Certified correlations of the spin-1 Heisenberg double comb

Each cell n ∈ ℤ has spins aₙ, bₙ and cₙ of length 1 (ħ = 1), and

H = Σₙ [bₙ·bₙ₊₁ + 2 (aₙ·bₙ + bₙ·cₙ)].

Bound the mean of O = bₙ·bₙ₊₁, averaged over n, in every ground state, and then other correlations.

Bounds are rounded outwards (lower ones down, upper ones up). Widths come from the printed bounds.

The spectrum of O runs from −2 to 1. A matrix-product state of bond dimension χ = 48 has energy at most U = −6.5564 per cell. A ground state of H is a trial state for H + tΣₙO, so if that operator's energy is at least L(t), then t⟨O⟩ ≥ L(t) − U.

For t = 2, that operator is the sum of the translates of

K = 3 b₁·b₂ + 2 a₁·b₁ + 2 b₁·c₁.

The cluster also holds a₂, which this operator leaves free but the sectors count. The lowest sectors of K begin at −9.421 for total spin 1, −9.421 for 2 and −9.421 for 3. The lowest is a root of λ³ + 10λ² + λ − 42. So ⟨O⟩ ≥ (−9.421 + 6.5564)/2 ≥ −1.433.

For t = −1, take

K = 2 a₁·b₁ + 2 b₁·c₁.

The cluster also holds a₂ and b₂, which this operator leaves free but the sectors count. The lowest sectors of K begin at −6 for total spin 0, −6 for 1, −6 for 2 and −6 for 3. So ⟨O⟩ ≤ (−6 + 6.5564)/(−1) ≤ −0.556.

Averaged over translations, any state's density matrix on the consecutive sites a₁, b₁, c₁, a₂, b₂, c₂, a₃ (written a₁…a₃) has equal marginals on its first and last four spins. Minimizing the energy over all such matrices, at round values of t picked with hindsight from the optimization below, gives:

t | L(t) | ⟨O⟩
−1 | −6.001 | ≤ −0.555
−0.5 | −6.272 | ≤ −0.568
−0.2 | −6.4929 | ≤ −0.317
0.5 | −7.175 | ≥ −1.238
1 | −7.780 | ≥ −1.224
2 | −9.176 | ≥ −1.310

With t optimized for each side, and shown rounded, the interval closes as follows. Each row rests on separate certificates, which are not printed. Widths are fractions of the operator's spectral range.

best cluster tried of each length, by L(0) | L(0) | best t (lower, upper) | ⟨O⟩ | width | time
b₁…b₂ | −8.350 | 6.17, −3.37 | −1.716 to 0.785 | 83% | 0.04 s
a₁…b₂ | −6.796 | 1.49, −0.91 | −1.423 to −0.558 | 29% | 0.09 s
a₁…c₂ | −6.796 | 1.49, −0.91 | −1.423 to −0.558 | 29% | 0.2 s
a₁…a₃ | −6.665 | 0.757, −0.67 | −1.214 to −0.582 | 21% | 0.9 s

Without any U, a₁…a₃ allows −2 to 1; with U = −4.99999 (χ = 1), −1.811 to 0.760; with U = −6.363 (χ = 2), −1.393 to −0.362; with U = −6.503 (χ = 4), −1.276 to −0.511; with U = −6.543 (χ = 8), −1.231 to −0.563.

The same method bounds other means. The last two columns, from the density matrix that gives L(0) and from the trial state, are uncertified.

operator | spectral range | proved on a₁…a₃ | width | at L(0) | trial state
bₙ·bₙ₊₁ | 3 | −1.214 to −0.582 | 21% | −0.907 | −0.741
aₙ·bₙ | 3 | −1.619 to −1.199 | 14% | −1.434 | −1.454
(aₙ·bₙ)² | 3 | 2.141 to 2.960 | 27% | 2.555 | 2.591
cₙ·aₙ₊₁ | 3 | −1.388 to −0.635 | 25% | −1.074 | −0.945
(cₙ·aₙ₊₁)² | 3 | 1.622 to 2.508 | 30% | 2.071 | 1.938
aₙ·cₙ | 3 | 0.869 to 1 | 4.4% | 0.996 | 1.000
bₙ·aₙ₊₁ | 3 | 0.567 to 0.969 | 13% | 0.832 | 0.763
aₙ·aₙ₊₁ | 3 | −1.293 to −0.590 | 23% | −1.078 | −0.945
aₙ·bₙ₊₁ | 3 | 0.627 to 0.994 | 12% | 0.885 | 0.762

These averages over n have consequences. The spins aₙ and bₙ are entangled for at least some n, as −1.199 < −1, the limit for separable states.